Raising a lower bound a few operators at a time: two C–N π bonds of protonated hydrogen cyanide with its C–N bond stretched to 1.25 Å, with one electron removed

Protonated hydrogen cyanide (CH₂N⁺, SMILES C#[NH+]), with its C–N bond stretched from 1.13 to 1.25 Å. It lies along z. We keep 4 electrons in 4 localized RHF/6-31G orbitals, and freeze the other 10. Filled in the mean field: 1 = πx(C–N), 2 = πy(C–N). Empty: 3 = πx*(C–N), 4 = πy*(C–N).

Let a_p and b_p remove an up and a down electron from orbital p, and E_pq = a_p†a_q + b_p†b_q. Then H = Σ h_pq E_pq + ½ Σ (pq|rs) (E_pq E_rs − δ_qr E_ps) is defined by these rounded integrals, with h_pq = h_qp and (pq|rs) = (qp|rs) = (rs|pq). Any others are set to zero. That can drop small repulsion integrals, apart from their mean field, which we add to h. With that and the rounding, this H is only a model of the active space. Energies are in millihartree.
h11 = −2296, h22 = −2296, h33 = −1906, h44 = −1906, h13 = 180, h24 = 180
(11|11) = 532, (11|22) = 489, (11|33) = 505, (11|44) = 469, (22|22) = 532, (22|33) = 469, (22|44) = 505, (33|33) = 538, (33|44) = 495, (44|44) = 538
(12|12) = 21, (13|13) = 157, (14|14) = 15, (23|23) = 15, (24|24) = 157, (34|34) = 22
(11|13) = −68, (11|24) = −58, (22|13) = −58, (22|24) = −68, (33|13) = 11, (33|24) = 6, (44|13) = 6, (44|24) = 11
(12|14) = −5, (12|23) = −5, (12|34) = 18, (13|24) = 128, (14|23) = 15, (14|34) = 2, (23|34) = 2

Here we take one electron away, and keep the same orbitals and geometry.

E₀ is the lowest energy of this finite-basis H for N↑ = 2 up and N↓ = 1 down electrons. Write u_p = a_p†a_p and d_p = b_p†b_p for the occupations. ⟨H⟩ is linear in the moments, the expectation values of normal-ordered products, which make up the reduced density matrices (RDMs). As H is real, we can take the state to be real, so that a product and its adjoint have the same moment. Minimizing ⟨H⟩ over all values of the moments that meet a chosen set of necessary conditions is a semidefinite program, and gives a lower bound (the variational 2-RDM method, or bootstrap).

The N-representability conditions that we impose are:
- Sum rules: ⟨(N↑ − 2)X⟩ = ⟨(N↓ − 1)X⟩ = 0, where X is 1, a_p†a_q or b_p†b_q.
- Box bounds: a product of occupations has a moment between 0 and 1, and any other moment is within ±0.5.
- ⟨A†A⟩ ≥ 0 for each single operator A that is a product of one or two creators or annihilators.
- The square O†O has ⟨O†O⟩ ≥ 0 for every real combination O of the operators in a chosen basis, so that their moment matrix ⟨A†B⟩ is positive semidefinite. It has a block for each way of changing N↑ and N↓: a†a (with b†b and 1), a†b, b†a, aa, ba, bb, a†a†, a†b†, b†b†, a, b, a† and b†. Complete blocks give the P (pair), Q (hole pair) and G (particle–hole) conditions.

This H is small enough to diagonalize, so we do that first. To make a trial state, we take the main kets of the exact lowest state, and optimize and round their amplitudes. This trial state, which we don't normalize, gives an upper bound. In its kets, pq creates the singlet pair a_p†b_q† + a_q†b_p†, pp creates a_p†b_p†, and a lone p creates a_p†.
ψ = 200|11 2⟩ − 35|33 2⟩ − 25|11 4⟩ − 17|13 4⟩ + 16|33 4⟩ + 10|12 3⟩ + 7|34 1⟩ − 4|44 2⟩
Its energy is U ≈ −5463.668, and its correlation energy, counted from the determinant of its most occupied natural orbitals, is 51. The orbitals hold 1.90, 0.96, 0.09 and 0.04 electrons, each rounded separately. By the gap we mean U minus the lower bound, and by a gain or loss a rise or fall of the lower bound. We also solve with complete blocks beforehand, and use that bound and E₀ to judge our progress and decide when to stop.

We start with the operators that come nearest to annihilating ψ, those whose ⟨A†A⟩ in ψ is under 0.5 times its average over all states with this number and spin:
Block a†a: all but the constant, u1, u2, a3†a1, a3†a2, a4†a1, a4†a2, d1, b2†b1, b3†b1 and b4†b1
Block a†b: all but a3†b1 and a4†b1
Block b†a: all but b2†a1, b2†a2, b3†a1, b3†a2, b4†a1 and b4†a2
Block aa: all but a2a1
Block ba: all but b1a1 and b1a2
Block a†a†: all but a3†a4†
Block a†b†: all but a3†b2†, a3†b3†, a3†b4†, a4†b2†, a4†b3† and a4†b4†
Block b†b†: b1†b2†, b1†b3†, b1†b4†
Block a: a3, a4
Block b: all but b1
Block a†: a1†, a2†
Block b†: b1†
The bound is then −6084.

At each step we look for single operators or small groups that would rule out the current minimizer, and shortlist them, mainly by cheap estimates that use ψ. We try each candidate by solving again, and keep the one that raises the bound most per operator. Those that we show or work through are picked afterwards: the winner, and a sample that favours large gains and violations. Choices are made before rounding, and ties or very near ties are broken arbitrarily. Gains, losses and computed bounds follow from the rounded gaps, so a very small gain or loss shows as zero. Moments, matrix entries, weights and other diagnostics are each rounded from unrounded values, so they can disagree in the last digits, or show as zero when small. Numbers are computed in floating point unless they are called proved. Proved bounds are rounded outwards, and the windows between them come from the printed numbers, as do percentages. By the minimizer we mean the optimal moments, taken near their analytic centre if they aren't unique.

The dual solution is a certificate: it writes ⟨H⟩ as the bound plus nonnegative terms, such as weighted squares. A term's slack is its value in ψ, so the slacks add up to the gap and show where the bound, or ψ, falls short. In a tight certificate, an operator's square can therefore have a large weight only if the operator nearly annihilates ψ. A certificate's split into squares isn't unique, so squares that we quote in different places can come from different splits.

Step 1. The gap is 620. We try 40 candidates, and show 9.
Slack in each block or other part of the certificate, leaving out any that rounds to zero: box bounds 510, single operators 48, a†a 49, a†b 1, ba 12.
(a) The minimizer has ⟨b1†b3⟩ = −0.5 (0.02 in ψ; coefficient 360 in ⟨H⟩, counting every term with this moment), ⟨d1⟩ = 0.01 (0.95 in ψ), ⟨d3⟩ = 0.03 and ⟨d1d3⟩ = 0. For O = b3†b1 + d3,
⟨O†O⟩ = [⟨d1⟩ − ⟨d1d3⟩] + ⟨d3⟩ + 2⟨b1†b3⟩ = 0.01 + 0.03 − 1.00 = −0.96, against 1.0 in ψ.
Adding b3†b1 would constrain ⟨a1†b1†b3a3⟩, ⟨a2†b1†b3a4⟩ and ⟨b1†b3⟩, whose box-bound terms have slack 103 + 99 + 56 = 258. It gains 308.
(b) The minimizer has ⟨a1†b1†b2a4⟩ = 0.5 (0.00 in ψ; coefficient −10 in ⟨H⟩), ⟨u1d2⟩ = 0.93 (0.00 in ψ), ⟨d2⟩ = 0.93 and ⟨u4d1⟩ = 0.01. For O = a1†b2 + a4†b1,
⟨O†O⟩ = [⟨d2⟩ − ⟨u1d2⟩] + [⟨d1⟩ − ⟨u4d1⟩] − 2⟨a1†b1†b2a4⟩ = 0.00 + 0.00 − 1.00 = −1.00, against 0.93 in ψ.
Adding a4†b1 would constrain ⟨a2†b1†b3a4⟩, ⟨b1†b3⟩, ⟨d1a2†a4⟩, ⟨a1†b1†b4a4⟩ and ⟨a1†b1†b2a4⟩, whose box-bound terms have slack 99 + 56 + 23 + 14 + 5 = 197. It gains 263.
Gains from other candidates: a3†b1 → 275; a2a1 → 176; b1a1 → 278; b1a2 → 263; a3†a4† → 176; a3†b2† → 52; a2 → 29.
We keep b3†b1, which moves an electron from πx(C–N) to πx*(C–N).

Step 2. The gap is 312. We try 37 candidates, and show 10.
(a) The minimizer has ⟨a1†a2†a4a3⟩ = −0.5 (−0.08 in ψ; coefficient 226 in ⟨H⟩), ⟨u1a2†a4⟩ = −0.48 (−0.12 in ψ; coefficient −106 in ⟨H⟩), ⟨u1u2⟩ = 0.79, ⟨u1u4⟩ = 0.06, ⟨u3u4⟩ = 0.00 and ⟨u4a1†a3⟩ = −0.01. For O = a4a3 + 0.8 a2a1 + 0.8 a4a1,
⟨O†O⟩ = ⟨u3u4⟩ + 0.64⟨u1u2⟩ + 0.64⟨u1u4⟩ + 1.6⟨a1†a2†a4a3⟩ + 1.6⟨u4a1†a3⟩ + 1.28⟨u1a2†a4⟩ = 0.00 + 0.51 + 0.04 − 0.80 − 0.02 − 0.61 = −0.88, against 0.35 in ψ.
Adding a2a1 would constrain ⟨a1†a2†a4a3⟩, whose box-bound term has slack 95. It gains 165.
(b) The minimizer has ⟨a1†b1†b4a4⟩ = −0.5 (−0.02 in ψ; coefficient 30 in ⟨H⟩), ⟨u1⟩ = 0.85, ⟨u3⟩ = 0.15, ⟨d4⟩ = 0.01, ⟨u2u3⟩ = 0.15, ⟨d1d4⟩ = 0 and ⟨a2†b4†b1a3⟩ = 0.00. For O = a2†a3 − b1†b4 − 0.8 a4†a1,
⟨O†O⟩ = [⟨u3⟩ − ⟨u2u3⟩] + [⟨d4⟩ − ⟨d1d4⟩] + 0.64[⟨u1⟩ − ⟨u1u4⟩] − 2⟨a2†b4†b1a3⟩ + 1.6⟨a1†a2†a4a3⟩ + 1.6⟨a1†b1†b4a4⟩ = 0.00 + 0.01 + 0.51 + 0.00 − 0.80 − 0.80 = −1.08, against 0.46 in ψ.
Adding a4†a1 would constrain ⟨a1†a2†a4a3⟩, ⟨a1†a3⟩, ⟨a1†b1†b4a4⟩ and ⟨a1†b1†b2a4⟩, whose box-bound terms have slack 95 + 45 + 14 + 5 = 159. It gains 176.
Gains from other candidates: a3†a1 → 168; a3†a2 → 149; a4†a2 → 161; b2†b1 → 11; a4†b1 → 82; b2†a2 → 31; a3†a4† → 165; a3†b3† → 49.
We keep a4†a1, which moves an electron from πx(C–N) to πy*(C–N).

If a square averages to −v at the minimizer, forcing it up to zero should raise the bound by about kv²/2, where k is its stiffness. A new operator often gains more than that, since it allows other squares too. One extra solve gives the stiffness of every square: 1/k = gᵀ(∇²Φ)⁻¹g, where g is the gradient of that average with respect to the independent moments, and Φ = −μ Σ log det is the interior-point solver's barrier, summed over the blocks and scalar inequalities, at the central path's point with μ = gap/200. These estimates can be a poor guide, so we leave them out at steps where box bounds account for much of the gap.

Step 3. The gap is 135.8. We try 32 candidates, and show 9.
Terms with most slack, taking at most one from each block: the square of a1†a3 + 0.85 a2†a4 + 0.74 b1†b3 + 0.63 b3†b1 + … with weight 242 has 54; 30(0.5 + ⟨a2†b1†b4a3⟩) has 14.
(a) The minimizer has ⟨a2†b1†b4a3⟩ = −0.5 (−0.03 in ψ; coefficient 30 in ⟨H⟩), ⟨d1⟩ = 0.70, ⟨d4⟩ = 0.03, ⟨u2d4⟩ = 0.00 and ⟨u3d1⟩ = 0.09. For O = a2†b4 − 0.6 a3†b1,
⟨O†O⟩ = [⟨d4⟩ − ⟨u2d4⟩] + 0.36[⟨d1⟩ − ⟨u3d1⟩] + 1.2⟨a2†b1†b4a3⟩ = 0.03 + 0.22 − 0.60 = −0.35, against 0.30 in ψ.
Adding a3†b1 would give the enlarged matrix the lowest eigenvalue −0.53, whose eigenvector's square has stiffness 300, which suggests a gain of 42. It gains 39.6.
(b) The minimizer has ⟨u2d1⟩ = 0.70 and ⟨u3d4⟩ = 0.02. For O = b4a3 + 0.5 b1a2,
⟨O†O⟩ = ⟨u3d4⟩ + 0.25⟨u2d1⟩ + ⟨a2†b1†b4a3⟩ = 0.02 + 0.18 − 0.50 = −0.30, against 0.20 in ψ.
Adding b1a2 would give eigenvalue −0.47 and stiffness 300, so we expect 33. It gains 37.0.
(c) The minimizer has ⟨a1†a2†a4a3⟩ = −0.28 (−0.08 in ψ; coefficient 226 in ⟨H⟩), ⟨a1†b1†b3a3⟩ = −0.29 (−0.17 in ψ; coefficient 314 in ⟨H⟩), ⟨u1u3⟩ = 0.21 (0.00 in ψ), ⟨u1⟩ = 0.88, ⟨u4⟩ = 0.05, ⟨d3⟩ = 0.00, ⟨u2u4⟩ = 0.00, ⟨d1d3⟩ = 0 and ⟨a2†b3†b1a4⟩ = 0.00. For O = b1†b3 + 0.8 a2†a4 + 0.6 a3†a1,
⟨O†O⟩ = [⟨d3⟩ − ⟨d1d3⟩] + 0.64[⟨u4⟩ − ⟨u2u4⟩] + 0.36[⟨u1⟩ − ⟨u1u3⟩] + 1.6⟨a2†b3†b1a4⟩ + 1.2⟨a1†b1†b3a3⟩ + 0.96⟨a1†a2†a4a3⟩ = 0.00 + 0.03 + 0.24 + 0.00 − 0.35 − 0.27 = −0.35, against 0.16 in ψ.
Adding a3†a1 would give eigenvalue −0.23 and stiffness 880, so we expect 23. It gains 44.8.
Gains from other candidates: a3†a2 → 26.5; b2†a1 → 0.3; b3†a1 → 0.1; b4†a2 → 11.8; b1a1 → 20.1; a3†b4† → 10.5.
We keep a3†a1, which moves an electron from πx(C–N) to πx*(C–N). To see why b1†b3 and a3†a1 go together, note that b1†b3|33 2⟩ = a3†a1|11 2⟩. These kets have amplitudes −35 and 200 in ψ, so they cancel in b1†b3 + 0.17 a3†a1. Its square averages to 0.017 in ψ, against 0.048 for b1†b3 alone. The new certificate has a3†a1 in the square of b1†b3 + 0.75 a2†a4 + 0.43 a1†a3 + 0.27 a3†a1 + …, with weight 275, and its cross terms with a3†a1 supply 148 of the coefficient 314 of ⟨a1†b1†b3a3⟩ in ⟨H⟩.

Step 4. The gap is 91.0. We try 29 candidates, and show 8.
Terms with most slack: the square of a2†a4 + 0.7 b1†b3 + 0.56 a1†a3 + 0.55 b3†b1 + … with weight 236 has 36; 30(0.5 + ⟨a2†b1†b4a3⟩) has 14.
The off-diagonal moments that lower the minimizer's energy most, relative to ψ, are ⟨a2†a4⟩ = −0.36 (−0.12 in ψ; coefficient 360 in ⟨H⟩), ⟨a2†b1†b3a4⟩ = −0.28 (−0.11 in ψ; coefficient 256 in ⟨H⟩) and ⟨a1†a3⟩ = −0.14 (−0.05 in ψ; coefficient 360 in ⟨H⟩).
The minimizer has ⟨a2†b1†b4a3⟩ = −0.5 (−0.03 in ψ; coefficient 30 in ⟨H⟩), ⟨a2†b1†b2a3⟩ = 0.5 (0.05 in ψ; coefficient −10 in ⟨H⟩), ⟨u2d1⟩ = 0.57 (0.93 in ψ), ⟨u3d2⟩ = 0.04, ⟨u3d4⟩ = 0.01 and ⟨u3b2†b4⟩ = 0.00. For O = b4a3 + 0.9 b1a2 − 0.9 b2a3,
⟨O†O⟩ = ⟨u3d4⟩ + 0.81⟨u2d1⟩ + 0.81⟨u3d2⟩ + 1.8⟨a2†b1†b4a3⟩ − 1.8⟨u3b2†b4⟩ − 1.62⟨a2†b1†b2a3⟩ = 0.01 + 0.46 + 0.03 − 0.90 + 0.00 − 0.81 = −1.21, against 0.62 in ψ.
Adding b1a2 would give eigenvalue −0.59 and stiffness 430, so we expect 75. It gains 52.6.
Other candidates:
add | lowest eigenvector of the enlarged matrix | eigenvalue −v | eigenvector's square in ψ | k | kv²/2 | gain
a3†a2 | 0.6 b1†b4 + 0.6 a3†a2 − 0.4 b1†b2 + 0.3 a3†a4 + … | −0.39 | 0.20 | 510 | 39 | 19.8
d1 | 0.8 a2†a4 + 0.4 d1 + 0.3 b3†b1 + 0.2 a1†a3 + … | −0.20 | 0.14 | 1100 | 22 | 34.7
a3†b1 | 0.6 a2†b4 − 0.6 a3†b1 − 0.5 a2†b2 + 0.2 a1†b1 + … | −0.44 | 0.21 | 380 | 37 | 22.5
b2†a2 | 0.7 b1†a3 + 0.6 b2†a2 + 0.4 b2†a4 + … | −0.33 | 0.24 | 230 | 13 | 6.2
b4†a2 | 0.8 b1†a3 − 0.5 b4†a2 − 0.4 b4†a4 + … | −0.28 | 0.19 | 1200 | 47 | 14.2
a2a1 | 0.6 a4a1 + 0.6 a4a3 + 0.4 a2a1 − 0.3 a3a2 | −0.036 | 0.070 | 1700 | 1.1 | 1.8
a3†b2†, a3†b4† | 0.8 a2†b1† − 0.4 a3†b2† + 0.3 a3†b4† + 0.2 a1†b2† + … | −0.39 | 0.24 | 330 | 25 | 13.1
We keep b1a2, which takes a pair from πx(C–N) and πy(C–N).

Step 5. The gap is 38.4. We try 22 candidates, and show 11.
Slack by part: a†a 26.0, a†b 4.6, ba 7.8.
Terms with most slack: the square of a1†a3 + 0.88 b1†b3 + 0.87 a2†a4 + 0.75 b2†b4 + … with weight 178 has 16; the square of b3a4 + 0.57 b1a4 + 0.37 b1a2 + 0.31 b3a2 + … with weight 175 has 5.
(a) The minimizer has ⟨d1⟩ = 0.51 (0.95 in ψ) and ⟨u1u3⟩ = 0.04 (0.00 in ψ). For A = a1†a3, B = b3†b1, C = d2 and D = 1,
⟨A†A⟩ = ⟨u3⟩ − ⟨u1u3⟩ = 0.041
⟨A†B⟩ = ⟨a1†b1†b3a3⟩ = −0.119, ⟨B†B⟩ = ⟨d1⟩ − ⟨d1d3⟩ = 0.51
⟨A†C⟩ = ⟨d2a1†a3⟩ = −0.010, ⟨B†C⟩ = ⟨d2b1†b3⟩ = 0.00, ⟨C†C⟩ = ⟨d2⟩ = 0.44
⟨A†D⟩ = ⟨a1†a3⟩ = −0.132, ⟨B†D⟩ = ⟨b1†b3⟩ = −0.07, ⟨C†D⟩ = ⟨d2⟩ = 0.44, ⟨D†D⟩ = 1
So O = A + 0.3B − 0.2C + 0.2D has ⟨O†O⟩ = −0.019, against 0.050 in ψ.
Adding the constant would give eigenvalue −0.071 and stiffness 2200, so we expect 5.5. It gains 11.0.
(b) The minimizer has ⟨d1⟩ = 0.51 (0.95 in ψ), ⟨d1a1†a3⟩ = −0.132 (−0.04 in ψ; coefficient −136 in ⟨H⟩), ⟨u1u3⟩ = 0.042 (0.00 in ψ), ⟨u3⟩ = 0.082, ⟨d1d3⟩ = 0 and ⟨a1†b1†b3a3⟩ = −0.119. For O = a1†a3 + 0.3 d1 + 0.2 b3†b1,
⟨O†O⟩ = [⟨u3⟩ − ⟨u1u3⟩] + 0.09⟨d1⟩ + 0.04[⟨d1⟩ − ⟨d1d3⟩] + 0.6⟨d1a1†a3⟩ + 0.4⟨a1†b1†b3a3⟩ = 0.040 + 0.046 + 0.020 − 0.079 − 0.048 = −0.021, against 0.076 in ψ.
Adding d1 would give eigenvalue −0.076 and stiffness 1500, so we expect 4.3. It gains 11.0.
Gains from other candidates: u1 → 10.6; u2 → 10.0; a3†a2 → 1.8; a4†a2 → 8.9; a4†b1 → 2.7; a2a1 → 2.5; b1a1 → 8.9; b3b2 and b4b3 → 0.2; a3†a4† → 2.5.
We keep the constant.

Step 6. The gap is 27.44. We try 20 candidates, and show 9.
Terms with most slack: the square of a1†a3 + 0.93 a2†a4 + 0.87 b1†b3 + 0.54 b2†b4 + … with weight 190 has 13; the square of b3a3 + 0.49 b4a4 + 0.33 b2a4 − 0.17 b4a2 + … with weight 98 has 3.7.
(a) The minimizer has ⟨d1⟩ = 0.37 (0.95 in ψ) and ⟨a1†b2†b4a3⟩ = −0.09 (0.00 in ψ; coefficient 256 in ⟨H⟩). For A = a1†a3, B = b3†b1, C = a4†a2 and D = b4†b2,
⟨A†A⟩ = ⟨u3⟩ − ⟨u1u3⟩ = 0.054
⟨A†B⟩ = ⟨a1†b1†b3a3⟩ = −0.120, ⟨B†B⟩ = ⟨d1⟩ − ⟨d1d3⟩ = 0.37
⟨A†C⟩ = ⟨a1†a2†a4a3⟩ = −0.141, ⟨B†C⟩ = ⟨a2†b3†b1a4⟩ = 0.01, ⟨C†C⟩ = ⟨u2⟩ − ⟨u2u4⟩ = 0.92
⟨A†D⟩ = ⟨a1†b2†b4a3⟩ = −0.086, ⟨B†D⟩ = −⟨b1†b4†b3b2⟩ = 0.02, ⟨C†D⟩ = ⟨a2†b4†b2a4⟩ = 0.00, ⟨D†D⟩ = ⟨d2⟩ − ⟨d2d4⟩ = 0.58
So O = A + 0.3B + 0.1C + 0.1D has ⟨O†O⟩ = −0.013, against 0.021 in ψ.
Adding a4†a2 would give eigenvalue −0.031 and stiffness 9700, so we expect 4.7. It gains 9.90.
(b) The minimizer has ⟨d2b1†b3⟩ = 0.0033 (0.0000 in ψ; coefficient −106 in ⟨H⟩), ⟨d1d2⟩ = 0 and ⟨d2d3⟩ = 0. For O = b2b1 + b3b2,
⟨O†O⟩ = ⟨d1d2⟩ + ⟨d2d3⟩ − 2⟨d2b1†b3⟩ = 0.0000 + 0.0000 − 0.0066 = −0.0066, against 0 in ψ.
Adding b2b1 and b3b2 would give eigenvalue −0.0033 and stiffness 11000, so we expect 0.06. They gain 0.11.
(c) The minimizer has ⟨a1†b1†b2a4⟩ = 0.5 (0.00 in ψ; coefficient −10 in ⟨H⟩), ⟨u1d1⟩ = 0.34 (0.94 in ψ) and ⟨u4d2⟩ = 0.00. For O = b2a4 − 0.7 b1a1,
⟨O†O⟩ = ⟨u4d2⟩ + 0.49⟨u1d1⟩ − 1.4⟨a1†b1†b2a4⟩ = 0.00 + 0.17 − 0.70 = −0.53, against 0.46 in ψ.
Adding b1a1 would give eigenvalue −0.37 and stiffness 41, so we expect 2.8. It gains 7.83.
Gains from other candidates: a3†a2 → 0.41; a4†b1 → 3.60; b2†a1 → 1.89; a2a1 → 0.04; b4b1 and b3b2 → 1.83; a4†b2† → 2.12.
We keep a4†a2, which moves an electron from πy(C–N) to πy*(C–N).

Step 7. The gap is 17.54. We try 17 candidates, and show 6.
Terms with most slack: the square of a1†a3 + 0.63 b1†b3 + 0.54 b2†b4 + 0.5 a2†a4 + … with weight 276 has 4.8; the square of a2†b1 + 0.79 a2†b3 − 0.56 a3†b4 + 0.11 a4†b3 + … with weight 45 has 2.0.
(a) The minimizer has ⟨a1†b1†b2a4⟩ = 0.5 (0.00 in ψ; coefficient −10 in ⟨H⟩), ⟨u1d1⟩ = 0.37 (0.94 in ψ) and ⟨u4d2⟩ = 0.00. For O = b2a4 − 0.7 b1a1,
⟨O†O⟩ = ⟨u4d2⟩ + 0.49⟨u1d1⟩ − 1.4⟨a1†b1†b2a4⟩ = 0.00 + 0.18 − 0.70 = −0.52, against 0.46 in ψ.
Adding b1a1 would give eigenvalue −0.37 and stiffness 49, so we expect 3.4. It gains 10.19.
(b) The minimizer has ⟨d1⟩ = 0.40 (0.95 in ψ), ⟨u4⟩ = 0.05, ⟨u1u4⟩ = 0.04 and ⟨d1d2⟩ = 0. For O = a1†a4 − 0.7 b2†b1,
⟨O†O⟩ = [⟨u4⟩ − ⟨u1u4⟩] + 0.49[⟨d1⟩ − ⟨d1d2⟩] − 1.4⟨a1†b1†b2a4⟩ = 0.01 + 0.20 − 0.70 = −0.49, against 0.48 in ψ.
Adding b2†b1 would give eigenvalue −0.34 and stiffness 47, so we expect 2.7. It gains 3.39.
(c) The minimizer has ⟨d2⟩ = 0.56 (0.00 in ψ) and ⟨u1⟩ = 0.94. For O = a1†b1† − 0.7 a4†b2†,
⟨O†O⟩ = [1 − ⟨u1⟩ − ⟨d1⟩ + ⟨u1d1⟩] + 0.49[1 − ⟨u4⟩ − ⟨d2⟩ + ⟨u4d2⟩] − 1.4⟨a1†b1†b2a4⟩ = 0.03 + 0.19 − 0.70 = −0.48, against 0.50 in ψ.
Adding a4†b2† would give eigenvalue −0.32 and stiffness 44, so we expect 2.3. It gains 1.73.
Gains from other candidates: a4†b1 → 4.55; b3b1 and b4b2 → 0.13; b4b1 and b3b2 → 4.42.
We keep b1a1, which takes a pair from πx(C–N). Note that b3a3|33 2⟩ = b1a1|11 2⟩. These kets have amplitudes −35 and 200 in ψ, so they cancel in b3a3 + 0.17 b1a1. Its square averages to 0.0032 in ψ, against 0.034 for b3a3 alone. The new certificate has b1a1 in the square of b3a3 + 0.3 b1a3 + 0.22 b1a1 + 0.21 b4a4 + …, with weight 263, and its cross terms with b1a1 supply 115 of the coefficient 314 of ⟨a1†b1†b3a3⟩ in ⟨H⟩.

Step 8. The gap is 7.35. We try 14 candidates, and show 8.
Terms with most slack: the square of b2†b4 + 0.57 a1†a3 + 0.42 a2†a4 + 0.2 b3†b1 + … with weight 136 has 2.7; the square of b3a3 − 0.95 b2a4 − 0.73 b1a3 + 0.31 b4a4 + … with weight 45 has 0.9.
(a) The minimizer has ⟨b1†b2†b4b3⟩ = −0.028 (0.000 in ψ; coefficient 226 in ⟨H⟩), ⟨d1d2⟩ = 0 and ⟨d3d4⟩ = 0. For O = b2b1 + b4b3,
⟨O†O⟩ = ⟨d1d2⟩ + ⟨d3d4⟩ + 2⟨b1†b2†b4b3⟩ = 0.000 + 0.000 − 0.056 = −0.056, against 0 in ψ.
Adding b2b1 and b4b3 would give eigenvalue −0.028 and stiffness 1900, so we expect 0.74. They gain 0.56.
(b) The minimizer has ⟨b1†b4†b3b2⟩ = −0.020 (0.000 in ψ; coefficient −220 in ⟨H⟩), ⟨d1d4⟩ = 0 and ⟨d2d3⟩ = 0. For O = b4b1 + b3b2,
⟨O†O⟩ = ⟨d1d4⟩ + ⟨d2d3⟩ + 2⟨b1†b4†b3b2⟩ = 0.000 + 0.000 − 0.040 = −0.040, against 0 in ψ.
Adding b4b1 and b3b2 would give eigenvalue −0.020 and stiffness 31000, so we expect 6.2. They gain 3.59.
(c) The minimizer has ⟨u2u3⟩ = 0.038 (0.031 in ψ) and ⟨a2†b1†b2a3⟩ = 0.074 (0.046 in ψ; coefficient −10 in ⟨H⟩). For A = a2†a3, B = a4†a3, C = a4†a1 and D = b2†b1,
⟨A†A⟩ = ⟨u3⟩ − ⟨u2u3⟩ = 0.0154
⟨A†B⟩ = −⟨u3a2†a4⟩ = 0.0049, ⟨B†B⟩ = ⟨u3⟩ − ⟨u3u4⟩ = 0.038
⟨A†C⟩ = −⟨a1†a2†a4a3⟩ = 0.094, ⟨B†C⟩ = ⟨a1†a3⟩ − ⟨u4a1†a3⟩ = −0.073, ⟨C†C⟩ = ⟨u1⟩ − ⟨u1u4⟩ = 0.91
⟨A†D⟩ = ⟨a2†b1†b2a3⟩ = 0.074, ⟨B†D⟩ = ⟨a3†b2†b1a4⟩ = −0.019, ⟨C†D⟩ = ⟨a1†b2†b1a4⟩ = 0.05, ⟨D†D⟩ = ⟨d1⟩ − ⟨d1d2⟩ = 0.51
So O = A − 0.4B − 0.1C − 0.1D has ⟨O†O⟩ = −0.0082, against 0.0040 in ψ.
Adding b2†b1 would give eigenvalue −0.012 and stiffness 9600, so we expect 0.69. It gains 0.81.
Gains from other candidates: u2 → 0.42; b4†b1 → 0.17; a4†b1 → 0.32; b3b1 and b4b2 → 0.00; b3b2 and b4b3 → 0.17.
We keep b4b1 and b3b2.

Step 9. The gap is 3.76. We try 11 candidates, and show 8.
Slack by part: box bounds 0.02, single operators 0.05, a†a 1.69, a†b 0.41, aa 0.03, ba 1.53, a†a† 0.03.
Terms with most slack: the square of b1†b3 + 0.98 b2†b4 + 0.84 a1†a3 + 0.71 a2†a4 + … with weight 231 has 1.0; the square of b2a4 − 0.86 b3a3 − 0.63 b4a4 + 0.54 b1a3 + … with weight 55 has 0.7; the square of a4†b4 + 0.58 a3†b3 − 0.46 a1†b1 − 0.38 a2†b4 + … with weight 40 has 0.29.
(a) The minimizer has ⟨u2d2⟩ = 0.38 (0.00 in ψ). For A = a1†b3, B = a2†b2 and C = a3†b1,
⟨A†A⟩ = ⟨d3⟩ − ⟨u1d3⟩ = 0.021
⟨A†B⟩ = −⟨a1†b2†b3a2⟩ = −0.0040, ⟨B†B⟩ = ⟨d2⟩ − ⟨u2d2⟩ = 0.010
⟨A†C⟩ = −⟨a1†b1†b3a3⟩ = 0.106, ⟨B†C⟩ = −⟨a2†b1†b2a3⟩ = −0.065, ⟨C†C⟩ = ⟨d1⟩ − ⟨u3d1⟩ = 0.55
So O = A − 0.9B − 0.3C has ⟨O†O⟩ = −0.013, against 0.0076 in ψ.
Adding a3†b1 would give eigenvalue −0.0076 and stiffness 2600, so we expect 0.08. It gains 0.15.
(b) The minimizer has ⟨a1†a2†a4a3⟩ = −0.101 (−0.079 in ψ; coefficient 226 in ⟨H⟩) and ⟨d1⟩ = 0.56 (0.95 in ψ). For A = a2†a3, B = a4†a3, C = a4†a1 and D = b2†b1,
⟨A†A⟩ = ⟨u3⟩ − ⟨u2u3⟩ = 0.0163
⟨A†B⟩ = −⟨u3a2†a4⟩ = 0.0023, ⟨B†B⟩ = ⟨u3⟩ − ⟨u3u4⟩ = 0.032
⟨A†C⟩ = −⟨a1†a2†a4a3⟩ = 0.101, ⟨B†C⟩ = ⟨a1†a3⟩ − ⟨u4a1†a3⟩ = −0.068, ⟨C†C⟩ = ⟨u1⟩ − ⟨u1u4⟩ = 0.92
⟨A†D⟩ = ⟨a2†b1†b2a3⟩ = 0.065, ⟨B†D⟩ = ⟨a3†b2†b1a4⟩ = −0.015, ⟨C†D⟩ = ⟨a1†b2†b1a4⟩ = 0.03, ⟨D†D⟩ = ⟨d1⟩ − ⟨d1d2⟩ = 0.56
So O = A − 0.3B − 0.1C − 0.1D has ⟨O†O⟩ = −0.0050, against 0.0045 in ψ.
Adding b2†b1 would give eigenvalue −0.0075 and stiffness 14000, so we expect 0.39. It gains 0.53.
Gains from other candidates: u1 → 0.18; a3†a2, b2†b1 and b4†b1 → 0.99; b4†b1 → 0.22; a4†b1 → 0.36; b2b1 → 0.34; b3b1 and b4b2 → 0.04.
We keep b2†b1, which moves an electron from πx(C–N) to πy(C–N).

Step 10. The gap is 3.23. We try 10 candidates.
As a check, we then solve for each operator not yet in block a†a, with these gains: u1 → 0.03; u2 → 0.03; a3†a2 → 0.18; d1 → 0.00; b4†b1 → 0.26.
And for each not yet in block a†b: a3†b1 → 0.09; a4†b1 → 0.21.
And for each not yet in block bb: b2b1 → 0.22; b3b1 → 0.00; b4b2 → 0.00; b4b3 → 0.22.
The best of these is also the best of our candidates. We keep b4†b1, which moves an electron from πx(C–N) to πy*(C–N). The new certificate has b4†b1 in the square of a2†a3 − 0.3 a4†a3 + 0.28 a1†a4 + 0.06 b4†b1 + …, with weight 98, and its cross terms with b4†b1 supply 12 of the coefficient 30 of ⟨a2†b1†b4a3⟩ in ⟨H⟩.

Step 11. The gap is 2.974. We try 8 candidates, and show 7.
add | eigenvector | −v | in ψ | k | kv²/2 | gain
u1 | 0.5 u3 − 0.4 a1†a3 + 0.4 u1 − 0.4 + … | −0.00050 | 0.0020 | 55000 | 0.007 | 0.011
a3†a2 | 0.7 a1†a4 + 0.6 a2†a3 − 0.2 a3†a4 − 0.09 a3†a2 + … | −0.0027 | 0.0021 | 33000 | 0.12 | 0.202
a3†b1 | 0.8 a1†b3 − 0.5 a2†b2 − 0.2 a3†b1 + 0.2 a1†b1 + … | −0.0057 | 0.0015 | 3100 | 0.050 | 0.095
a4†b1 | 0.7 a2†b1 − 0.5 a1†b2 + 0.4 a1†b4 − 0.1 a4†b1 + … | −0.0040 | 0.00086 | 8900 | 0.071 | 0.168
b2b1 | 0.7 b2b1 − 0.6 b4b1 + 0.4 b3b2 | −0.0043 | 0 | 19000 | 0.18 | 0.216
b3b1, b4b2 | 0.7 b3b1 + 0.7 b4b2 | −0.011 | 0 | 1300 | 0.079 | 0.036
b4b3 | 0.7 b4b3 − 0.6 b3b2 + 0.4 b4b1 | −0.0043 | 0 | 19000 | 0.18 | 0.216
We keep b2b1, which takes a pair from πx(C–N) and πy(C–N). The new certificate has b2b1 in the square of b2b1 − 0.08 b4b1 + 0.08 b3b2, with weight 462, and its cross terms with b2b1 supply −73 of the coefficient −106 of ⟨d1b2†b4⟩ in ⟨H⟩.

With 12 operators added, the bound is −5466.426 and the gap is 2.758. We stop here, because little is left to gain in this way.

To judge what completing one block would gain, we can add up kv²/2 over the negative eigenvectors that it would have at the last minimizer:
block | lowest eigenvalue | Σ kv²/2 | gain
a†a | −0.0025 | 0.14 | 0.209
a†b | −0.0059 | 0.16 | 0.262
b†a | 0.0075 | 0 | 0.000
aa | 0 | 0 | 0.000
bb | −0.011 | 0.10 | 0.066
a†a† | 0 | 0 | 0.000
a†b† | 0.0064 | 0 | 0.000
b†b† | 0.051 | 0 | 0.000
Completing every block, which gives all of P, Q and G, would leave a gap of 2.271. Adding the T1 and T2 conditions as well, ⟨O†O + OO†⟩ ≥ 0 for every cubic O, would leave 0.234.

To see which of the first 10 choices still matter, we take each out of the final basis in turn:
operators | gain when added | loss if removed now
b3†b1 | 308 | 16.16
a4†a1 | 176 | 0.56
a3†a1 | 44.8 | 14.26
b1a2 | 52.6 | 2.55
1 | 11.0 | 11.18
a4†a2 | 9.90 | 13.91
b1a1 | 10.19 | 5.82
b4b1, b3b2 | 3.59 | 3.67
b2†b1 | 0.53 | 0.49
b4†b1 | 0.26 | 0.25

A cheaper search takes the candidate with the highest score per operator at each step, without trying the others. Let −v be the lowest eigenvalue that the candidate's block would have at the minimizer, and s the average in ψ of that eigenvector's square. From the same start, each score picks up to 12 operators, and stops sooner if it finds no candidate that fits. These are its picks, and the gap after each:
By the violation v: a4†b1 → 357; a3†b1 → 147.5; a4†a2 → 61.3; a3†a1 → 32.2; b2b1 and b4b3 → 27.14; d1 → 20.04; b3†b1 → 7.71; a3†a2 → 6.81; b4b1 and b3b2 → 3.01; b1a1 → 2.758.
By the relative violation v/(v + s): a4†a2 → 353; a3†a1 → 189.5; a3†b1 → 83.4; a4†b3† → 77.3; a4†b1 → 32.2; a3†a2 → 29.65; a2a1 → 28.79; b1a1 → 28.02; b2b1 and b4b1 → 26.47; b3b2 → 23.21; b4b3 → 19.07.
By their product v²/(v + s): b1a2 → 357; b1a1 → 146.6; a3†a1 → 60.6; a3†a2 → 44.1; a4†a2 → 29.17; b2b1 and b4b3 → 24.44; u1 and b3†b1 → 6.64; a3†b1 → 6.32; b4b1 and b3b2 → 2.843.
The search above left 2.758 after 12 operators.

The sum-of-squares certificate for the conditions that we chose, rounded to rational numbers and verified in exact arithmetic, proves E₀ ≥ −5466.427. These are some of its main squares:
weight | operator | slack
231 | b3a3 + 0.28 b1a3 + 0.22 b3a1 + 0.2 b1a1 + … | 0.05
228 | b1†b3 + 0.99 b2†b4 + 0.85 a2†a4 + 0.78 a1†a3 + … | 0.96
225 | b3a4 + 0.25 b1a4 + 0.23 b3a2 + 0.14 b1a2 + … | 0.07
109 | b1a4 − 0.63 b3a2 + 0.13 b1a2 + 0.11 b2a3 + … | 0.04
89 | a2†a3 + 0.3 a1†a4 − 0.24 a4†a3 + 0.14 a2†a1 + … | 0.33
61 | a1†a3 − 0.53 a2†a4 − 0.41 u3 + 0.28 u4 + … | 0.15
Since b1a3 takes an electron from the nearly empty πx*(C–N), it nearly annihilates ψ, and its square averages to only 0.0090 there.
Since b2†b4 takes an electron from the nearly empty πy*(C–N), it nearly annihilates ψ, and its square averages to only 0.0015 there.
Note that b3a4|13 4⟩ = b1a2|11 2⟩ and b3a4|34 1⟩ = −b1a2|11 2⟩. In ψ, |13 4⟩, |34 1⟩ and |11 2⟩ have amplitudes −17, 7 and 200, so they cancel in b3a4 + 0.12 b1a2. Its square averages to 0.0051 in ψ, against 0.019 for b3a4 alone.

With the trial state, we have proved −5466.427 ≤ E₀ ≤ −5463.668, a window of 2.759, or 5.4% of ψ's correlation energy. Our earlier diagonalization gave E₀ ≈ −5463.866, so the lower bound is off by 2.561 and the upper by 0.198.